Consistent marginals for a spin-½ chain with XZX and ZZ terms

Each site n ∈ ℤ has a spin ½, with Pauli matrices Xₙ, Yₙ, Zₙ, and

H = Σₙ [XₙZₙ₊₁Xₙ₊₂ + 0.5 ZₙZₙ₊₁].

Bound the ground-state energy per site, e, by requiring a cluster's density matrix to look translation invariant.

Gaps and percentages come from the printed, rounded numbers, unless stated otherwise.

On sites 1…5, sharing each term equally among its copies gives

K = (1/3) (X₁Z₂X₃ + X₂Z₃X₄ + X₃Z₄X₅) + (1/8) (Z₁Z₂ + Z₂Z₃ + Z₃Z₄ + Z₄Z₅),

whose translates add up to H. The sectors of K begin at −1.05811 for even parity of the number of steps down from all spins up and −1.05811 for odd. So e ≥ −1.0582 (bounds are verified and rounded outwards). Averaged over translations, the true state has the same reduced density matrix (marginal) on sites 1…4 and on 2…5, and minimizing ⟨K⟩ under that condition raises the bound to −1.0394. To see what matters, each row below requires one more operator to have the same mean on all its copies in the cluster. Each was picked for its gain and simplicity, from up to 13 tried at that step.

operator | copies' means in the previous optimal density matrix | e ≥ | part of the full gain so far | lost if only this row is dropped (from unrounded values)
ZₙZₙ₊₂ | 0.15, 1.00, 0.15 | −1.0426 | 83% | 70%
XₙZₙ₊₁Xₙ₊₂ | −0.954, −0.940, −0.954 | −1.0408 | 93% | 5%
ZₙZₙ₊₁ | −0.200, −0.175, −0.175, −0.200 | −1.0404 | 95% | 4%
XₙYₙ₊₁Xₙ₊₂Yₙ₊₃ | −0.158, −0.169 | −1.0397 | 98% | 3%

The multipliers of these conditions add terms that cancel between translates. Rounded, they give the certificate

K′ = 0.211 X₁Z₂X₃ + 0.544 X₂Z₃X₄ + 0.245 X₃Z₄X₅ + 0.092 Z₁Z₂ + 0.144 Z₂Z₃ + 0.021 Z₃Z₄ + 0.243 Z₄Z₅ + 0.023 Z₂Z₄ − 0.023 Z₃Z₅ + 0.121 X₁Y₂X₃Y₄ − 0.121 X₂Y₃X₄Y₅.

The sectors of K′ begin at −1.04025 for even parity and −1.04025 for odd. So e ≥ −1.0403. The last row's −1.0397 uses the multipliers before rounding, and the full −1.0394 uses all the conditions, in separate certificates.

Matrix-product states of bond dimension χ give e ≤ −0.99999 (χ = 2), −1.0320 (χ = 4) and −1.0322 (χ = 8 to 32). The best product state found has −0.6250, so the correlation energy is about 0.4072. The table's three lower bounds impose no condition, equal means for the terms of H, and equal marginals. The gap from the third to −1.0322 is given relative to the correlation energy.

cluster | states | no condition | terms of H | marginals | gap | time
1, 2, 3 | 8 | −1.119 | −1.119 | −1.119 | 21% | 0.01 s
1…4 | 16 | −1.119 | −1.119 | −1.119 | 21% | 0.01 s
1…5 | 32 | −1.0582 | −1.054 | −1.0394 | 1.8% | 0.02 s
1…6 | 64 | −1.045 | −1.0399 | −1.0371 | 1.2% | 0.04 s
1…7 | 128 | −1.0412 | −1.0354 | −1.0349 | 0.66% | 0.3 s

Hence −1.0349 ≤ e ≤ −1.0322. The lower bound comes from the marginals on sites 1…7, by a separate certificate that is not printed. On sites 1…7, operators outside H close 16% of the gap left at −1.0354.

uncertified mean | optimum on 5 spins | on 7 | trial state
XₙZₙ₊₁Xₙ₊₂ | −0.949 | −0.957 | −0.966
ZₙZₙ₊₁ | −0.180 | −0.156 | −0.134
ZₙZₙ₊₂ | 0.143 | 0.098 | 0.043
XₙYₙ₊₁Xₙ₊₂Yₙ₊₃ | −0.156 | −0.140 | −0.127

The optimum has entropy 1.99 bits on sites 1…5 but 2.07 on 1…4, a drop that no translation-invariant state can have. On 1…7 the drop is 0.98 bits.

With coefficient g on O = ZₙZₙ₊₁, equal marginals within sites 1…6 and freshly optimized trial states with χ ≤ 16 give:

g | e ≥ | e ≤ | product state | gap | ⟨O⟩ at the optimum | in the trial state
0.25 | −1.00839 | −1.00787 | −0.53125 | 0.11% | −0.070 | −0.063
0.5 | −1.0371 | −1.0322 | −0.6250 | 1.2% | −0.167 | −0.134
0.75 | −1.098 | −1.076 | −0.781 | 7.5% | −0.338 | −0.223
1 | −1.216 | −1.150 | −1.000 | 44% | −0.608 | −0.720
1.5 | −1.610 | −1.588 | −1.500 | 25% | −0.894 | −0.933